The quantum defect of the 1s nd series around a charge 2 with an inner muon

In atomic units and in the continuum, with a fixed centre, H = p₁²/414 + p₂²/2 − 2/r₁ − 2/r₂ + 1/r₁₂. Write its levels with L = 2 and even parity as −414 + εₙ, for n = 3, 4, …, and bound εₙ.

Final and intermediate bounds are rounded outwards (lower ones down, upper ones up), with their coefficients rounded in the safe direction. Gaps come from the printed bounds.

1. Projection. Let P put particle 1 in e^(−414r), at −414. States orthogonal to P lie above −207/2 − 2 = −211/2 even without repulsion. As ⟨r₁²⟩ = 1/57132 ≤ 0.00419², Pr₁₂P ≤ √(r² + 0.00419²)P, with r = r₂. By Cauchy–Schwarz 1/r₁₂ ≥ P(Pr₁₂P)⁻¹P, so the εₙ lie above the d levels of V = −2/r + 1/√(r² + 0.00419²).

2. Tangents. With y = r/0.00419, the repulsion is 0.00419f(y)/r², where f = y²/√(1 + y²). Its slope y(y² + 2)/(1 + y²)^(3/2) rises until y = √2 and then stays above 1, so f lies above its tangents of slope at most 1, whose coefficients are rounded down here. Each gives a Coulomb potential with a 1/r² term, which is solved by lowering ℓ and n by some δ. The rows include the best of six tangents tried.
At y = 8/15, the line 0.836y − 0.196 gives V ≥ −1.164/r − 0.000822/r², δ = 2.5 − √(2.5² − 0.001644) ≤ 0.000329 and ε₃ ≥ −1.164²/(2·2.999671²) ≥ −0.0752886.
At y = 3/4, the line 0.984y − 0.288 gives V ≥ −1.016/r − 0.00121/r², δ = 2.5 − √(2.5² − 0.00242) ≤ 0.000485 and ε₃ ≥ −1.016²/(2·2.999515²) ≥ −0.0573662.
At y² = (√5 − 1)/2, the line y − 0.301 gives V ≥ −1/r − 0.00127/r², δ = 2.5 − √(2.5² − 0.00254) ≤ 0.000509 and ε₃ ≥ −1²/(2·2.999491²) ≥ −0.0555745.

3. Trial states. The cloud of e^(−414r) has the potential 1/r − (414 + 1/r)e^(−828r) < 1/r. So outer orbitals of charge 1 give εₙ ≤ −1/(2n²), by min–max. In particular ε₃ ≤ −1/18 ≤ −0.0555555.

Result: −0.0555745 ≤ ε₃ ≤ −0.0555555. Relative to the fully screened binding energy, 1/18, the gaps are 35.5% (slope 0.836), 3.3% (slope 0.984) and 0.034% (slope 1). Higher up, with the best of these lines each time:
−0.0312580 ≤ −1²/(2·3.999491²) ≤ ε₄ ≤ −1/32 = −0.03125
−0.0200041 ≤ −1²/(2·4.999491²) ≤ ε₅ ≤ −1/50 = −0.02
−0.0102056 ≤ −1²/(2·6.999491²) ≤ ε₇ ≤ −1/98 ≤ −0.0102040
−0.001250064 ≤ −1²/(2·19.999491²) ≤ ε₂₀ ≤ −1/800 = −0.00125
Every member's quantum defect lies between 0 and 0.000509.

Second case. With a fixed centre, H = p₁²/414 + p₂²/2 − 3/r₁ − 3/r₂ + 1/r₁₂. Write its levels with L = 2 and even parity as −1863/2 + εₙ, for n = 3, 4, …, and bound εₙ.

1. Projection. Let P put particle 1 in e^(−621r), at −1863/2. States orthogonal to P lie above −1863/8 − 9/2 = −1899/8 even without repulsion. As ⟨r₁²⟩ = 1/128547 ≤ 0.00279², Pr₁₂P ≤ √(r² + 0.00279²)P, with r = r₂. By Cauchy–Schwarz 1/r₁₂ ≥ P(Pr₁₂P)⁻¹P, so the εₙ lie above the d levels of V = −3/r + 1/√(r² + 0.00279²).

2. Tangents. With y = r/0.00279, the repulsion is 0.00279f(y)/r², where f = y²/√(1 + y²).
At y = 8/15, the line 0.836y − 0.196 gives V ≥ −2.164/r − 0.000547/r², δ = 2.5 − √(2.5² − 0.001094) ≤ 0.000219 and ε₃ ≥ −2.164²/(2·2.999781²) ≥ −0.2601989.
At y = 3/4, the line 0.984y − 0.288 gives V ≥ −2.016/r − 0.000804/r², δ = 2.5 − √(2.5² − 0.001608) ≤ 0.000322 and ε₃ ≥ −2.016²/(2·2.999678²) ≥ −0.2258405.
At y² = (√5 − 1)/2, the line y − 0.301 gives V ≥ −2/r − 0.000840/r², δ = 2.5 − √(2.5² − 0.00168) ≤ 0.000337 and ε₃ ≥ −2²/(2·2.999663²) ≥ −0.2222722.

3. Trial states. The cloud of e^(−621r) has the potential 1/r − (621 + 1/r)e^(−1242r) < 1/r. So outer orbitals of charge 2 give εₙ ≤ −2/n², by min–max. In particular ε₃ ≤ −2/9 ≤ −0.2222222.

Result: −0.2222722 ≤ ε₃ ≤ −0.2222222. Relative to the fully screened binding energy, 2/9, the gaps are 17.1% (slope 0.836), 1.6% (slope 0.984) and 0.0225% (slope 1). Higher up, with the best of these lines each time:
−0.125022 ≤ −2²/(2·3.999663²) ≤ ε₄ ≤ −1/8 = −0.125
−0.080011 ≤ −2²/(2·4.999663²) ≤ ε₅ ≤ −2/25 = −0.08
−0.0408203 ≤ −2²/(2·6.999663²) ≤ ε₇ ≤ −2/49 ≤ −0.0408163
−0.00500017 ≤ −2²/(2·19.999663²) ≤ ε₂₀ ≤ −1/200 = −0.005
Every member's quantum defect lies between 0 and 0.000337.

Third case. With a fixed centre, H = p₁²/414 + p₂²/2 − 4/r₁ − 4/r₂ + 1/r₁₂. Write its levels with L = 2 and even parity as −1656 + εₙ, for n = 3, 4, …, and bound εₙ.

1. Projection. Let P put particle 1 in e^(−828r), at −1656. States orthogonal to P lie above −414 − 8 = −422 even without repulsion. As ⟨r₁²⟩ = 1/228528 ≤ 0.00210², Pr₁₂P ≤ √(r² + 0.00210²)P, with r = r₂. By Cauchy–Schwarz 1/r₁₂ ≥ P(Pr₁₂P)⁻¹P, so the εₙ lie above the d levels of V = −4/r + 1/√(r² + 0.00210²).

2. Tangents. With y = r/0.00210, the repulsion is 0.0021f(y)/r², where f = y²/√(1 + y²).
At y = 8/15, the line 0.836y − 0.196 gives V ≥ −3.164/r − 0.000412/r², δ = 2.5 − √(2.5² − 0.000824) ≤ 0.000165 and ε₃ ≥ −3.164²/(2·2.999835²) ≥ −0.5562221.
At y = 3/4, the line 0.984y − 0.288 gives V ≥ −3.016/r − 0.000605/r², δ = 2.5 − √(2.5² − 0.00121) ≤ 0.000243 and ε₃ ≥ −3.016²/(2·2.999757²) ≥ −0.5054295.
At y² = (√5 − 1)/2, the line y − 0.301 gives V ≥ −3/r − 0.000633/r², δ = 2.5 − √(2.5² − 0.001266) ≤ 0.000254 and ε₃ ≥ −3²/(2·2.999746²) ≥ −0.5000847.

3. Trial states. The cloud of e^(−828r) has the potential 1/r − (828 + 1/r)e^(−1656r) < 1/r. So outer orbitals of charge 3 give εₙ ≤ −9/(2n²), by min–max. In particular ε₃ ≤ −1/2 = −0.5.

Result: −0.5000847 ≤ ε₃ ≤ −0.5. Relative to the fully screened binding energy, 1/2, the gaps are 11.2% (slope 0.836), 1.1% (slope 0.984) and 0.017% (slope 1). Higher up, with the best of these lines each time:
−0.281286 ≤ −3²/(2·3.999746²) ≤ ε₄ ≤ −9/32 = −0.28125
−0.180019 ≤ −3²/(2·4.999746²) ≤ ε₅ ≤ −9/50 = −0.18
−0.0918434 ≤ −3²/(2·6.999746²) ≤ ε₇ ≤ −9/98 ≤ −0.0918367
−0.01125029 ≤ −3²/(2·19.999746²) ≤ ε₂₀ ≤ −9/800 = −0.01125
Every member's quantum defect lies between 0 and 0.000254.